Driven Jaynes–Cummings model: bounds on ⟨σz⟩

A doublet (σz = ±1, σ₊ = σ₋† = |↑⟩⟨↓|) couples to an untruncated oscillator a. In units of a's quantum,
H = a†a + 0.1σz + 0.6(aσ₊ + a†σ₋) + 1.5(σ₊ + σ₋).
Enclose ⟨σz⟩ in the lowest of the states that H connects to |0,↓⟩ (no quanta).

Bounds are rounded outwards (lower ones down, upper ones up), and pivots are rounded down. Widths come from the printed numbers.

aσ₊ annihilates |0,↓⟩, and σ₊ and a†σ₋ alternately generate |0,↓⟩, |0,↑⟩, |1,↓⟩, |1,↑⟩, |2,↓⟩, …. In this chain d(n) = ⟨n|H|n⟩ and β(n) = ⟨n−1|H|n⟩², counting sites from 0.
|j,↓⟩: d(2j) = j − 0.1, β(2j) = 0.36j.
|j,↑⟩: d(2j+1) = j + 0.1, β(2j+1) = 2.25.
Thus d = −0.1, 0.1, 0.9, 1.1, 1.9, 2.1, 2.9, 3.1, … and β = 0, 2.25, 0.36, 2.25, 0.72, 2.25, 1.08, 2.25, ….

The lowest state is a trial state for H + εσz, whose lowest level therefore obeys E(ε) ≤ E(0) + ε⟨σz⟩. So E(0) is needed from above, and E(±ε) from below. The state ψ = (99, −100, 38, −23, 7, −3) has Σψ² = 21832 and Σdψ² = −980.1 + 1000 + 1299.6 + 581.9 + 93.1 + 18.9 = 2013.4, and the links subtract 2(9900√2.25 + 3800√0.36 + 874√2.25 + 161√0.72 + 21√2.25) ≥ 37218.2, so ⟨H⟩ ≤ (2013.4 − 37218.2)/21832 ≤ −1.6125. Its own value of σz, (−9801 + 10000 − 1444 + 529 − 49 + 9)/21832 ≈ −0.0346, is no bound.

For ε = 0.05, d(2j) = j − 0.15 and d(2j+1) = j + 0.15. For any weight q > 0, a link can lower the energy by at most qψ(n)² + (β/q)ψ(n−1)², by a completed square. So H ≥ diag R, with R(n) = d(n) − q(n) − β(n+1)/q(n+1) and q(0) = 0. The weights q(2j) = 0.9j and q(2j+1) = 2 give
R(2j) = j − 0.15 − 0.9j − 1.125 = 0.1j − 1.275,
R(2j+1) = j + 0.15 − 2 − 0.4 = j − 2.25.
Beyond site 5, R(n) ≥ R(6) = −0.975 ≥ x = −1.6153, so there the pivots of H − x, eliminated inwards by p(n) = d(n) − x − β(n+1)/p(n+1), are at least q(n). From q(6) = 2.7, rounding down:
p(5): 3.7653 − 1.08/2.7 → 3.3653
p(4): 3.4653 − 2.25/3.3653 → 2.7967
p(3): 2.7653 − 0.72/2.7967 → 2.5078
p(2): 2.4653 − 2.25/2.5078 → 1.568
p(1): 1.7653 − 0.36/1.568 → 1.5357
p(0): 1.4653 − 2.25/1.5357 → 0.0001
All are positive, so E(0.05) ≥ −1.6153.

For ε = −0.05, d(2j) = j − 0.05 and d(2j+1) = j + 0.05. The same q gives R(2j) = 0.1j − 1.175 and R(2j+1) = j − 2.35. Beyond site 5, R(n) ≥ R(6) = −0.875 ≥ x = −1.6119, and from q(6) = 2.7:
p(5): 3.6619 − 1.08/2.7 → 3.2619
p(4): 3.5619 − 2.25/3.2619 → 2.8721
p(3): 2.6619 − 0.72/2.8721 → 2.4112
p(2): 2.5619 − 2.25/2.4112 → 1.6287
p(1): 1.6619 − 0.36/1.6287 → 1.4408
p(0): 1.5619 − 2.25/1.4408 → 0.0002
So E(−0.05) ≥ −1.6119.

Hence ⟨σz⟩ ≥ (−1.6153 + 1.6125)/0.05 = −0.056 and ⟨σz⟩ ≤ (−1.6125 + 1.6119)/0.05 = −0.012. With more digits in the energies:
last site kept | ε | lower | upper | width/range of σz
2 | ±0.1 | −0.66 | 0.52 | 0.59
2 | ±0.01 | −5.7 | 5.5 | 5.6
2 | ±0.001 | −56 | 56 | 56
5 | ±0.1 | −0.067 | −0.002 | 0.033
5 | ±0.01 | −0.053 | −0.016 | 0.019
5 | ±0.001 | −0.19 | 0.12 | 0.16
10 | ±0.1 | −0.065 | −0.004 | 0.031
10 | ±0.01 | −0.0377 | −0.0316 | 0.0031
10 | ±0.001 | −0.03498 | −0.03437 | 3.1e-4

The curvature −E″(0) ≈ 0.60 adds about 0.60|ε| to the width at small ε, while errors in the energies are divided by |ε|. From the row with last site 10 and ε = ±0.001, −0.03498 ≤ ⟨σz⟩ ≤ −0.03437.